Free energy of the spin-½ XXZ model on the PtS net at T = 6

The infinite PtS net has sites A, B, C and D in each cell (x,y,z). The bonds are A–B, A–B(−1,0,0), A–D(0,0,−1), A–D(−1,0,−1), B–C, B–C(0,−1,0), C–D, C–D(0,1,0) and their translates, where a bare letter means cell 0. Each site has Pauli matrices X, Y, Z, and H is the sum of −XᵢXⱼ − YᵢYⱼ − 2 ZᵢZⱼ over bonds. Bound f = −T ln tr e^(−H/T) per site.

Bounds are rounded outwards (lower ones down, upper ones up). Gaps and their scale Δ come from the printed numbers, and Δ is rounded up.

Cover the lattice with copies of a tile of N sites. The product of their Gibbs states gives Nf ≤ −T ln tr e^(−H_tile/T) + ⟨cut bonds⟩ (Gibbs–Bogoliubov). For a lower bound, put bonds related by H's symmetries in one class, and divide each coupling in the tile by the share of its class that the tiles keep. H is then the mean of that tiling's symmetric images, and as f is concave in H, Nf is at least the scaled tile's free energy.

The tile 1 = A, 2 = B, 3 = C, 4 = D has these levels, with Sᶻ = ΣZᵢ/2.
Sᶻ = 0: on ↑↑↓↓, ↑↓↑↓, ↑↓↓↑, ↓↑↑↓, ↓↑↓↑, ↓↓↑↑, [−2, −2, 0, 0, 0, 0; −2, 6, −2, −2, 0, 0; 0, −2, 2, 0, −2, 0; 0, −2, 0, 2, −2, 0; 0, 0, −2, −2, 6, −2; 0, 0, 0, 0, −2, −2] gives 3 − √33, 2 − 2√5, 0, 2, 2 + 2√5, 3 + √33
Sᶻ = ±1: on ↑↑↑↓, ↑↑↓↑, ↑↓↑↑, ↓↑↑↑, [−2, −2, 0, 0; −2, 2, −2, 0; 0, −2, 2, −2; 0, 0, −2, −2] gives −1 − √5, 1 − √13, −1 + √5, 1 + √13
Sᶻ = ±2: −6
The trace is 2e^(1) + 2e^(0.54) + e^(0.46) + 2e^(0.43) + e^(0.41) + … ≈ 19.889, and the cut bonds average zero, so f ≤ −4.4852. Scaling 1–2, 2–3, 3–4 by 8/3 makes the trace 2e^(8/3) + 2e^(1.44) + e^(1.22) + 2e^(1.16) + e^(1.10) + … ≈ 52.865, so f ≥ −5.9517.

These are the bounds from the most compact tiles found, with times that leave out that search.
N | bonds kept | f ≥ | f ≤ | time
4 | 3 of 8 | −5.9517 | −4.4852 | 0.01 s
8 | 9 of 16 | −5.5952 | −4.6578 | 0.03 s
12 | 14 of 24 | −5.5418 | −4.6736 | 2 s

Now order the sites by z, then y, then x, then letter. Give each a shield, a few earlier sites, and let h be its bonds to earlier sites. By strong subadditivity, f is at least the mean over sites of ⟨h⟩ − T[S(site and shield) − S(shield)]. Each term alone is at least −T ln λmax(R), where R is e^(−h/T) traced over the site.
A has the earlier neighbours B(−1,0,0), D(0,0,−1), D(−1,0,−1), and R has eigenvalues 2.152 (×4), 2.438 (×2), 3.190 (×2). Its shield then grows by C(0,−1,0), D(1,0,−1).
B has the earlier neighbours A, C(0,−1,0), and R has eigenvalues 2.000, 2.183, 2.535 (×2). Its shield then grows by D(1,0,−1), D(0,0,−1), C(1,−1,0).
C has the earlier neighbour B, and R = 2.152. Its shield then grows by C(0,−1,0), D(0,1,−1), D(−1,0,0), D(1,1,−1).
D has the earlier neighbours C, C(0,−1,0), and R has eigenvalues 2.000, 2.183, 2.535 (×2). Its shield then grows by D(−1,0,0), C(1,−1,0), D(−2,0,0).
So −(3/2) ln(3.190 × 2.535 × 2.152 × 2.535) gives f ≥ −5.69. The Markov entropy decomposition instead minimizes that mean over density matrices that agree wherever their images under H's symmetries overlap, with shields grown to k sites. Its gap to the best tiling's f ≤ −4.6736 is given relative to Δ = 0.962, the most that the best lower bound lets f lie below −T ln 2.
k | unknown averages | f ≥ | gap/Δ | time
1 | 23 | −5.4969 | 86% | 0.2 s
2 | 23 | −5.3787 | 73% | 0.2 s
3 | 65 | −5.2994 | 65% | 0.3 s
4 | 246 | −5.1607 | 51% | 0.9 s
5 | 1024 | −5.1204 | 46% | 6 s

These are some uncertified averages in the density matrices that attain those bounds.
average | k = 1 | k = 2 | k = 5
⟨XX⟩ on A, B | 0.069 | 0.082 | 0.085
⟨ZZ⟩ on A, B | 0.537 | 0.493 | 0.412
⟨ZZ⟩ on B(−1,0,0), D(0,0,−1) | 0.901 | 0.861 | 0.268
⟨ZZ⟩ on B(−1,0,0), D(−1,0,−1) | 0.901 | 0.861 | 0.310
⟨ZZ⟩ on D(0,0,−1), D(−1,0,−1) | 0.901 | 0.861 | 0.318
⟨ZZ⟩ on A, C(0,−1,0) | 0.914 | 0.878 | 0.333
⟨ZZ⟩ on C, C(0,−1,0) | 0.914 | 0.369 | 0.302

With translations as the only lattice symmetry, k = 4 gives −5.1775. For comparison, the high-temperature series −T ln 2 − 6T⁻¹ + 4T⁻² + 12T⁻³ is no bound. It is set beside the bounds on f here.
T | k = 4 ≥ | tiles ≤ | series
24 | −16.882 | −16.777 | −16.878
12 | −8.807 | −8.592 | −8.783
6 | −5.161 | −4.673 | −4.992
3 | −4.086 | −2.988 | −3.191
3/2 | −4.002 | −2.469 | 0.294